The saturation field of a spin-½ Heisenberg strip with two sites, two triangles and three squares per cell

Each cell n ∈ ℤ has spins aₙ and bₙ of length ½ (ħ = 1), and

H = H₀ − h Sᶻ_total, with H₀ = Σₙ [−aₙ·bₙ − bₙ·aₙ₊₁ + aₙ·aₙ₊₁ + aₙ·aₙ₊₂ − bₙ·bₙ₊₂].

Bracket h_sat, the least h at which the polarized state is a ground state.

Bounds are rounded outwards (lower ones down, upper ones up), but values after ≈ are rounded to the nearest.

The polarized state has ⟨H₀⟩ = −3 × 1/4 + 2 × 1/4 = −0.25 per cell. A magnon (one spin lowered by a step) of momentum k costs an eigenvalue of h + T, where the Hermitian matrix T has

T_aa = −1 + cos k + cos 2k, T_bb = 2 − cos 2k, T_ab = −0.5 (1 + e^(−ik)).

With u = cos k, det(h + T) = h² + uh + h − 4u⁴ − 2u³ + 10u² + 2.5u − 6.5. This is h(h + 2) at k = 0 and (h − 1)(h + 1) at k = π. Over all k, the largest root in h occurs at k ≈ 0.574π. Below it a magnon lowers the energy, so h_sat ≥ h₁ ≈ 2.19978.

For each spin let ν = ½ − Sᶻ and β = S⁺. Then, summing the quadratic form over sites, H = const + β†(h + T)β + V, with

V = Σₙ [−ν(aₙ)ν(bₙ) − ν(bₙ)ν(aₙ₊₁) + ν(aₙ)ν(aₙ₊₁) + ν(aₙ)ν(aₙ₊₂) − ν(bₙ)ν(bₙ₊₂)].

Magnons attract through ν(aₙ)ν(bₙ), ν(bₙ)ν(aₙ₊₁) and ν(bₙ)ν(bₙ₊₂), so h₁ might not suffice.

From above, H is the sum of the translates of

K = −(1/3) (a₁·b₁ + a₂·b₂ + a₃·b₃) − (1/2) (b₁·a₂ + b₂·a₃) + (1/2) (a₁·a₂ + a₂·a₃) + a₁·a₃ − b₁·b₃ − h[(1/3) (aᶻ₁ + aᶻ₂ + aᶻ₃ + bᶻ₁ + bᶻ₂ + bᶻ₃)],

whose polarized state lies below all its states with 1, 2, 3 and 4 magnons beyond h ≈ 3.015, 1.507, 1.005 and 0.754 respectively (no larger number needs more than the highest of these), so h_sat ≤ 3.015. Adding to K the best terms that cancel between translates gives 2.19979.

So 2.19978 ≤ h_sat ≤ 2.19979, which is within 0.00001 of h₁. The upper bound comes from K with the best terms added, by a separate certificate that is not printed.

With coupling g on aₙ·bₙ + bₙ·aₙ₊₁ + bₙ·bₙ₊₂, the cluster a₁…b₄ confirms each h₁ as h_sat to 0.00001:

g | h₁ | reached at
−0.25 | 2.8815 | k ≈ 0.580π
−0.5 | 2.6480 | k ≈ 0.578π
−1.5 | 1.7667 | k ≈ 0.568π
−2 | 1.3429 | k ≈ 0.562π
−3 | 0.5129 | k ≈ 0.548π